Moment hierarchy for a compass-type model on a six-coordinated trigonal net, K = (−1, −0.8)

Spins 1/2 with Pauli matrices σ = (X, Y, Z) sit on an infinite six-coordinated trigonal net. Its 3D cell has three sites (A1 to A3), and A2(−1,−1,0) is A2 shifted by (−1,−1,0) cells. Each cell's nine bonds form two symmetry classes:
class 1, K₁ = −1: x-bonds A1–A2, A1–A2(−1,−1,0), A1–A3(−1,0,0), A1–A3(0,0,−1), A2–A3, A2–A3(0,1,−1) (making a connected net)
class 2, K₂ = −0.8: y-bonds A1–A1(1,0,0), A2–A2(0,1,0), A3–A3(0,0,1) (making chains)
H = Σ K σᵞᵢσᵞⱼ counts each bond once. Here γ is the bond's own axis. Bound the ground-state energy per site, e.

Bounds and proved ranges are rounded outwards (lower ends down, upper ends up), and a tiny safety margin can shift even round values. Gaps and percentages come from the printed numbers.

Let k₁, k₂ be the means of ⟨σᵞσᵞ⟩ over each class. Then e = −2k₁ − 0.8 k₂. Squares give a first bound. Products are symmetrized, so that anticommuting strings cancel, and a string outside H is bounded by ±1.
Call A1 site 0 and A2, A3(−1,0,0), A3(0,0,−1), A2(−1,−1,0), A1(1,0,0), A1(−1,0,0) sites 1 to 6, with T₁ = X₀X₁+X₀X₂+X₀X₃+X₀X₄ and T₂ = Y₀Y₅+Y₀Y₆. For V = −4.3 + T₁ + 0.8 T₂,
  0 ≤ V² = 18.49 − 8.6 T₁ − 6.88 T₂ + T₁² + 1.6 T₁T₂ + 0.64 T₂².
On average T₁ = 4k₁, T₂ = 2k₂, T₁² ≤ 16, T₁T₂ = 0 and T₂² ≤ 4, so −34.4 k₁ − 13.76 k₂ ≥ −37.05.
Multiplying by 5/86 gives e ≥ −2.1541.

Any state bounds e from above. These repeat a unit along the given cell vectors, perhaps with commuting or disjoint gates on top, so that interval arithmetic can evaluate them on the infinite lattice.
optimized unit | repeated by | e ≤
three unentangled spins | (1,0,0) (0,1,0) (0,0,1) | −2 + 10⁻⁶
three spins with 9 commuting gates exp(−iθSᶻSᶻ), one a bond, in local axes | (1,0,0) (0,1,0) (0,0,1) | −2.0398
one 12-site cluster | (1,1,−2) (1,0,1) (0,1,1) | −2.0200
one 12-site cluster joined by three 4-site gates | (1,1,−2) (1,0,1) (0,1,1) | −2.0332

The matrix ⟨P†Q⟩ over any list of operators is positive semidefinite in every state. A ground state averaged over symmetries keeps its energy, so entries can be equated under translations and 12 point operations, and many vanish or coincide by spin symmetries and time reversal. Optimizing over the remaining entries, or moments, is a semidefinite program, whose dual certificate is verified in interval arithmetic. The list is centred on A1, with 1 included, and reach is the sum of an operator's sites' distances from the centre, in bonds. For example, with A1, A2, A1(1,0,0), A3(−1,0,0) as sites 0 to 3, the matrix's real part includes
P \ Q | X₀ | X₁ | X₃ | iZ₀Y₂
X₀ | 1 | k₁ | k₁ | k₂
X₁ | k₁ | 1 | ⟨X₁X₃⟩ | 0
X₃ | k₁ | ⟨X₁X₃⟩ | 1 | 0
iZ₀Y₂ | k₂ | 0 | 0 | 1

rung | operators added (how many) | moments | e ≥ | relative gap to −2.0398 | uncertified k₁, k₂ | seconds
1 | X, Y, Z to reach 1 (21); H's own bond strings to reach 1 (6) | 11 | −2.1541 | 5.6% | 0.93, 0.37 | <0.1
2 | X, Y, Z to reach 3 (255); H's own bond strings to reach 3 (36) | 231 | −2.1541 | 5.6% | 0.93, 0.37 | 0.1
3 | other Pauli strings on bonds to reach 3 (288) | 470 | −2.0455 | 0.28% | 0.98, 0.12 | 0.2
4 | products of spins two steps apart to reach 2 (333) | 1115 | −2.0424 | 0.13% | 0.98, 0.11 | 0.9
5 | three-spin products to reach 2 (405) | 1376 | −2.0410 | 0.059% | 0.98, 0.10 | 2
6 | three-spin products to reach 4 (1539) | 3493 | −2.0406 | 0.039% | 0.98, 0.10 | 16
Three-spin products live on connected triples.

Starting from rung 5's −2.0410, each group of operators is either dropped or extended by one shell, and the extensions' gains were used to choose rung 6:
operators | e ≥ if dropped | next reach (how many) | moments | e ≥ if extended
X, Y, Z | −2.0412 | 4 (591) | 2699 | −2.0409
H's own bond strings | −2.0411 | 5 (138) | 2539 | −2.0408
other Pauli strings on bonds | −2.0415 | 5 (1104) | 2589 | −2.0407
products of spins two steps apart | −2.0411 | not run | – | –
three-spin products | −2.0424 | 3 (1215) | 2083 | −2.0407
Dropping three-spin products costs most, 0.0014 or 117% of that rung's gap. Adding other Pauli strings on bonds gained 0.1086 at first, but only 0.0005 of that is lost by dropping them now.

Rung 6 raises the −2.1541 worked out above to −2.0406, with a separate certificate that isn't printed. So −2.0406 ≤ e ≤ −2.0398. Diagonalizing 12 sites with periods (1,1,−2) (1,0,1) (0,1,1) gives an uncertified −2.0409, which the lower bound rules out for the infinite lattice. Minimizing and maximizing a mean under rung 5 and e ≤ −2.0398 bounds it too.
symmetry-averaged mean | rung 6, uncertified | best trial state | proved range
k₁ | 0.979 | 0.980 | 0.970 to 0.986
k₂ | 0.103 | 0.099 | 0.086 to 0.123

At other values of K₂, rung 5 and a state with commuting gates, its repeating unit and angles chosen afresh for each row, give these bounds, beside the rung's uncertified means:
K₂ | e ≥ | e ≤ | relative gap | k₁ | k₂
−1.4 | −2.1322 | −2.1206 | 0.55% | 0.92 | 0.21
−1.2 | −2.0950 | −2.0889 | 0.29% | 0.95 | 0.17
−1 | −2.0648 | −2.0620 | 0.14% | 0.97 | 0.13
−0.6 | −2.0228 | −2.0224 | 0.020% | 0.99 | 0.08
−0.4 | −2.0101 | −2.0099 | 0.010% | 0.99 | 0.05
0 | −2.0001 | −1.9999 | 0.010% | 1.00 | 0.00